Weighted clusters for a compass-type model on the pyrochlore lattice, K = (1, 1)

Spins 1/2 with Pauli matrices σ = (X, Y, Z) sit on the infinite pyrochlore lattice (corner-sharing tetrahedra). Its 3D cell has four sites (A1 to A4), and A2(0,0,−1) is A2 shifted by (0,0,−1) cells. Each cell's twelve bonds form two symmetry classes:
class 1, K₁ = 1: x-bonds A1–A2, A3–A4; y-bonds A1–A2(0,0,−1), A3–A4(−1,1,0) (making chains)
class 2, K₂ = 1: x-bonds A1–A3(1,0,0), A1–A4(0,1,0), A2–A3(1,0,1), A2–A4(0,1,1); y-bonds A1–A3, A1–A4, A2–A3, A2–A4 (making a connected net)
H = Σ K σᵞᵢσᵞⱼ counts each bond once. Here γ is the bond's own axis. Bound the ground-state energy per site, e.

Bounds are rounded outwards (lower ones down, upper ones up), and a tiny safety margin can shift even round values. Unless stated otherwise, gaps and percentages come from the printed numbers.

Let k₁, k₂ be the means of ⟨σᵞσᵞ⟩ over each class. Then e = k₁ + 2k₂. A symmetry that permutes the bonds' axes permutes X, Y and Z with them, by a rotation that includes time reversal if the permutation is odd. A site's half of its bonds splits by axis into anticommuting sums, with norms (1.5, 1.5) at A1. Their squares add, so e ≥ −√(1.5² + 1.5²) ≥ −2.1214.

Any state bounds e from above. These repeat a unit along the given cell vectors, perhaps with commuting or disjoint gates on top, so that interval arithmetic can evaluate them on the infinite lattice.
optimized unit | repeated by | e ≤
eight unentangled spins | (1,0,0) (1,−1,1) (0,1,1) | −1.5 + 10⁻⁶
eight spins with 24 commuting gates exp(−iθSᶻSᶻ), one a bond, in local axes | (1,0,0) (1,−1,1) (0,1,1) | −1.6286
one 16-site cluster | (1,1,1) (1,−1,1) (1,−1,−1) | −1.6030
one 16-site cluster joined by three 4-site gates | (1,1,1) (1,−1,1) (1,−1,−1) | −1.6338

For Anderson's cluster bound, spread one cell's total couplings, 4 for k₁ and 8 for k₂, over the matching terms in a cluster, to make an operator W. Averaged over its symmetry copies, ⟨W⟩ = 4e in the ground state, so e ≥ λ/4 for its lowest eigenvalue λ. The weights can be tuned, and other terms added with weights that cancel over equivalent places, since neither changes that average. These are six of 48 clusters tried with tuned weights, each the best trade-off of bound and simplicity in its size range, except III, picked as a weaker contrast:
I, A1 with four of its six neighbours: A1, A3, A4, A3(1,0,0), A4(0,1,0)
II, A1 with its six neighbours: A1, A2, A2(0,0,−1), A3, A4, A3(1,0,0), A4(0,1,0)
III, a tetrahedron with four of its twelve neighbours: A1, A2, A3, A4, A1(0,0,1), A2(0,0,−1), A3(1,−1,0), A4(−1,1,0)
IV, a triangle with six of its ten neighbours: A1, A2, A4, A3, A3(1,−1,0), A1(0,−1,0), A2(0,−1,−1), A4(0,1,0), A4(0,1,1)
V, a triangle with eight of its ten neighbours: A1, A2, A4, A3, A3(1,−1,0), A1(0,−1,0), A2(0,−1,−1), A1(0,0,1), A2(0,0,−1), A4(0,1,0), A4(0,1,1)
VI, a triangle with its ten neighbours: A1, A2, A4, A3, A3(1,−1,0), A3(1,0,0), A3(1,0,1), A1(0,0,1), A2(0,0,−1), A4(0,1,0), A4(0,1,1), A1(0,−1,0), A2(0,−1,−1)

The table has certified lower bounds on e, with the number of free weights in brackets. The gap is from a row's best bound to the best trial state's energy, relative to that energy's magnitude, 1.6338.
cluster | sites | bonds by class | equal weights | tuned weights | added pair terms | added four-site terms | gap | seconds
I | 5 | 2+4 | −2.0001 | none free | none free | none free | 22% | <0.1
II | 7 | 4+8 | −1.9667 | −1.9039 (2) | −1.7525 (6) | −1.7491 (12) | 7.1% | 0.4
III | 8 | 6+4 | −2.6787 | −2.2248 (1) | −1.8007 (4) | none free | 10% | 1
IV | 9 | 4+10 | −1.9053 | −1.8295 (7) | −1.7525 (37) | not run | 7.3% | 2
V | 11 | 6+12 | −1.9041 | −1.8156 (9) | −1.7247 (56) | not run | 5.6% | 23
VI | 13 | 8+16 | −1.9239 | −1.7967 (12) | −1.7119 (86)* | not run | 4.8% | 65
A * marks a search that stopped early. On VI, tuned weights close 44% of the gap from −1.9239 and added pair terms 29%. The 7 sites of II beat the 8 of III by 0.0516.

Number the sites of VI from 1 to 13. Each row's terms share its weight evenly.
for | terms | equal weight | mean in a ground state of that W | tuned weight
k₁ | 1–2 | 0.5 | −0.674 | 1.1
k₁ | 1–9, 2–8 | 1 | −0.363 | 0.8
k₁ | 3–4 | 0.5 | −0.753 | 1
k₁ | 3–5 | 0.5 | −0.303 | 0.5
k₁ | 6–10, 7–11 | 1 | −0.392 | 0.4
k₁ | 12–13 | 0.5 | −0.341 | 0.2
k₂ | 1–3, 2–3 | 1 | −0.311 | 2.9
k₂ | 1–4, 2–4 | 1 | −0.408 | 1.1
k₂ | 1–6, 2–7 | 1 | −0.821 | 1
k₂ | 1–10, 2–11 | 1 | −0.821 | 0.9
k₂ | 3–12, 3–13 | 1 | −0.839 | 1.4
k₂ | 5–12, 5–13 | 1 | −0.912 | 0.3
k₂ | 6–9, 7–8 | 1 | −0.896 | 0.2
k₂ | 8–11, 9–10 | 1 | −0.896 | 0.2
Equal weights let k₂ be −0.912 on 5–12 but −0.311 on the equivalent 1–3. Tuning gives these two terms the weights 0.15 and 1.5, and both means become −0.619 in a mixture of the tuned W's lowest states. With these rounded weights, interval Cholesky factorization proves W ≥ −7.1885, so e ≥ −1.7972. The table's −1.7967 comes from a separate certificate, with the weights tuned to seven decimals.

That optimum still tells apart operators that the lattice makes equivalent. Added terms equalize the sets (a), (b) and (c) in turn, each the best of up to four tried, using 13 of the 74 further free weights.
set | added terms | mean just before its turn | weight
(a) | Y₁Y₂ | 0.629 | −0.11
(a) | X₁X₉, X₂X₈ | 0.486 | −0.48
(a) | Y₃Y₄ | 0.681 | 0.34
(a) | X₃X₅ | 0.462 | −0.3
(a) | X₆X₁₀, X₇X₁₁ | 1.000 | 0.32
(a) | X₁₂X₁₃ | 1.000 | 0.23
(b) | X₆X₇ | −0.624 | −0.08
(b) | Y₆Y₇ | 0.0001 | 0.08
(b) | X₁₀X₁₁ | −0.624 | −0.08
(b) | Y₁₀Y₁₁ | 0.000 | 0.08
(c) | Y₁Y₅, Y₂Y₅ | 0.495 | −0.22
(c) | X₁X₇, X₂X₆ | 0.518 | −0.05
(c) | X₁X₁₁, X₂X₁₀ | 0.518 | −0.05
(c) | Y₃Y₈, Y₃Y₉ | 0.507 | −0.35
(c) | Y₄Y₈, Y₄Y₉ | 0.550 | 0.26
(c) | X₄X₁₂, X₄X₁₃ | 0.555 | 0.41
The 14 earlier weights are now 1.14, 0.86, 1.06, 0.44, 0.32, 0.18, 2.67, 1.28, 1.16, 1.17, 1.47, 0.13, 0.06, 0.06. With this rounding, W ≥ −6.8527, so e ≥ −1.7132, a gain of 0.084. With unrounded weights, the three steps bring 86%, 9% and 5% of the gain. The table's −1.7119 comes from a separate certificate, with all 86 free weights tuned to seven decimals.

The best lower bound is the table's entry for VI with added pair terms, whose certificate isn't printed. So −1.7119 ≤ e ≤ −1.6338, which is 0.1338 to 0.2119 below the unentangled state's −1.5. Diagonalizing 16 sites with periods (1,1,1) (1,−1,1) (1,−1,−1) gives an uncertified −1.6912.
uncertified mean | optimum of cluster VI | best trial state | difference × coefficient in e
k₁ | −0.5731 | −0.5371 | 0.0360
k₂ | −0.5683 | −0.5484 | 0.0398
The last column adds up to 0.0758, which differs from cluster VI's gap of 0.0781 as its optimum's means are only approximate.

Retuning cluster V, without added terms, at other values of K₂ gives these bounds, beside its uncertified means:
K₂ | e ≥ | k₁ | k₂
0.25 | −0.9224 | −0.66 | −0.53
0.5 | −1.2045 | −0.62 | −0.59
0.75 | −1.5057 | −0.59 | −0.61
1.25 | −2.1301 | −0.55 | −0.63
1.5 | −2.4473 | −0.54 | −0.64
2 | −3.0863 | −0.52 | −0.64
Used as a trial state at another K₂, the original ground state has energy e + (2k₂)(K₂ − 1), which can't be below that row's bound. Since e ≤ −1.6338, K₂ = 2 gives k₂ ≥ (−3.0863 + 1.6338)/2 ≥ −0.727 and K₂ = 0.25 gives k₂ ≤ (−0.9224 + 1.6338)/(−1.5) ≤ −0.474.